A donor in a flat parabolic wire and a perpendicular magnetic field

The confinement has ω_x = 2, and B = 1 lies along z. In effective atomic units and without spin, H = ½(p + A)² + 2x² − 1/r, with A = (0, x). Enclose E, the lowest level with even parity under (x, y) → (−x, −y), in the 2D continuum.

Bounds, including intermediate ones, are rounded outwards (lower ones down, upper ones up), and each ε up to which W ≥ 0 is proved is rounded down. Gaps and percentages come from the printed numbers.

Expanded, H = H₀ − 1/r with H₀ = ½p² + 2.5x² + x p_y. Its normal modes have Ω⁴ − 5Ω² = 0, or Ω = 0 and 2.236. So its spectrum in the sector starts at E₀ ≈ 1.118.

By the diamagnetic inequality, 0.47(p + A)² − 1/r ≥ −2/0.94. The rest of H is at least 0.246, so E ≥ −1.882. Giving 0.395p² to the attraction puts its level n = 1/2 at −2/0.79. Then H₀ − 0.395p² has Ω⁴ − 1.05Ω² = 0, or Ω = 0 and 1.025, so it's at least 0.512. Together, E ≥ −2.020. From above, the trial function e^(−λr) with n, m = 1/2, 0 has ⟨H⟩ = 0.5λ² − 2λ + 1.875/λ², and λ = 2.3 gives E ≤ −1.600.

To prove E ≥ ε, show that H − ε has no negative eigenvalue. For a share t of the kinetic energy, write H − ε = [t(p² + λ²)/2 − 1/r] + W. The bracket is diagonal in the Sturmians, which are Coulomb functions with the common exponent λ and ⟨1/r⟩ = 1. Its entries are tλn − 1, with n = radial nodes + |m| + ½, so only the first few are negative. If W ≥ 0, then W ≥ WP(PWP)⁻¹PW for any projector P (Aronszajn), and with P on a few Sturmians that leaves a finite matrix. For one function φ, with w = ⟨s, Wφ⟩ on each Sturmian s, the determinant changes sign, so that one negative eigenvalue is lifted, if ⟨φ, Wφ⟩ + Σw²/(tλn − 1) < 0. Sturmians left out of a table have w = 0.

Take t = 0.73, λ = 2.5 and ε = −1.707. Then H₀ − 0.365p² has Ω⁴ − 1.35Ω² = 0, or Ω = 0 and 1.161895, so it's at least 0.58094. That is at least ε + tλ²/2 = 0.57425, so W ≥ 0. For the single Sturmian φ with n, m = 1/2, 0,
  Wφ = [0.3375/r − 1.418 + 2.5x² + x p_y]φ.
The table has each operator's element between s and φ at λ = 1. By scaling, w is their sum with the weights −1.418/2.5 = −0.5672, 2.5/2.5³ = 0.16 and 1/2.5 = 0.4, plus 0.3375 for s = φ.
s (n, m) | overlap | x² | x p_y | w | tλn − 1 | w²/(tλn − 1)
1/2, 0 | 1/2 | 3/8 | 0 | 0.11390 | −0.0875 | −0.14827
3/2, 0 | −1/2 | −9/8 | 0 | 0.10360 | 1.7375 | 0.0061772
5/2, 0 | 0 | 9/8 | 0 | 0.18000 | 3.5625 | 0.0090947
5/2, 2 | 0 | 5√6/16 | √6/8 | 0.24495 | 3.5625 | 0.016842
5/2, −2 | 0 | 5√6/16 | −√6/8 | 0 | 3.5625 | 0
7/2, 0 | 0 | −3/8 | 0 | −0.060000 | 5.3875 | 6.68e-4
7/2, 2 | 0 | −√30/16 | 0 | −0.054772 | 5.3875 | 5.57e-4
7/2, −2 | 0 | −√30/16 | 0 | −0.054772 | 5.3875 | 5.57e-4
The last column and ⟨φ, Wφ⟩ = 0.11390 add up to −4.7e-4 < 0. That lifts the bracket's only negative entry, so E ≥ −1.707.

Now P takes all Sturmians with n ≤ N. The upper bound is Rayleigh–Ritz's in the same shells, with its own λ, and both are checked in interval arithmetic.
N | functions | λ | t | lower | upper | gap/binding | seconds, given λ
1/2 | 1 | 2.6 | 0.688 | −1.702 | −1.600 | 0.036 | 0.01
3/2 | 2 | 2.4 | 0.772 | −1.6928 | −1.626 | 0.024 | 0.01
5/2 | 5 | 2.8 | 0.608 | −1.6866 | −1.6776 | 0.0032 | 0.01
9/2 | 13 | 2.8 | 0.608 | −1.68432 | −1.68314 | 4.2e-4 | 0.02
13/2 | 25 | 4 | 0.32 | −1.683757 | −1.683605 | 5.4e-5 | 0.01
19/2 | 50 | 4 | 0.32 | −1.6836662 | −1.6836579 | 3.0e-6 | 0.02
27/2 | 98 | 4 | 0.32 | −1.68366051 | −1.68366038 | 4.6e-8 | 0.03
With E₀ ≈ 1.118033989, the binding energy obeys 2.80169436 ≤ E₀ − E ≤ 2.80169450, and relative gaps use its lower end. The earlier lower bounds fall short of the best upper one by 7.1% (diamagnetic inequality), 12% (shared kinetic energy) and 0.83% (one-function projection).

Perturbation theory from −2 adds 0.46875 at first order, and −0.2426 (|m| = 0) and −0.1766 (|m| = 2) at second order. Its total, −1.950, is below the best lower bound by 9.5% of the binding energy.

Keeping only the lowest angular momenta, at N = 13/2 and the same λ, with t searched afresh:
max abs(m) | its weight in ψ at N = 27/2 (uncertified) | lower | upper
0 | 0.9919 | −1.710 | −1.634
2 | 0.0078 | −1.6853 | −1.6812
4 | 2.6e-4 | −1.68387 | −1.68346

At N = 13/2 and λ = 4, a small t leaves more Sturmians with tλn < 1, and a large t makes W ≥ 0 fail sooner:
t | 1/(tλ) | W ≥ 0 is proved up to ε = | lower
0.03 | 8.33 | 0.861 | none found
0.08 | 3.13 | 0.432 | −1.6847
0.2 | 1.25 | −0.600 | −1.68390
0.32 | 0.781 | −1.639 | −1.683757
0.56 | 0.446 | −3.739 | −3.74

The best Ritz function's moments (uncertified), with the first trial's in brackets, are ⟨1/r⟩ ≈ 4.42 (4.60), ⟨x²⟩ ≈ 0.115 (0.142), ⟨y²⟩ ≈ 0.154 (0.142) and ⟨L_z⟩ ≈ 0.0163 (0).

Other levels, bounded the same way:
sector | level | lower | upper | level − E ≥ | ≤
odd m | 1 | 0.6596 | 0.6597 | 2.3432 | 2.3434

Varying a factor on the confining frequencies:
factor | E₀ | binding at least | at most
0.3 | 0.5831 | 2.5083 | 2.5084
0.7 | 0.8602 | 2.6695 | 2.6696
1 | 1.118 | 2.8016 | 2.8017
1.4 | 1.487 | 2.9683 | 2.9687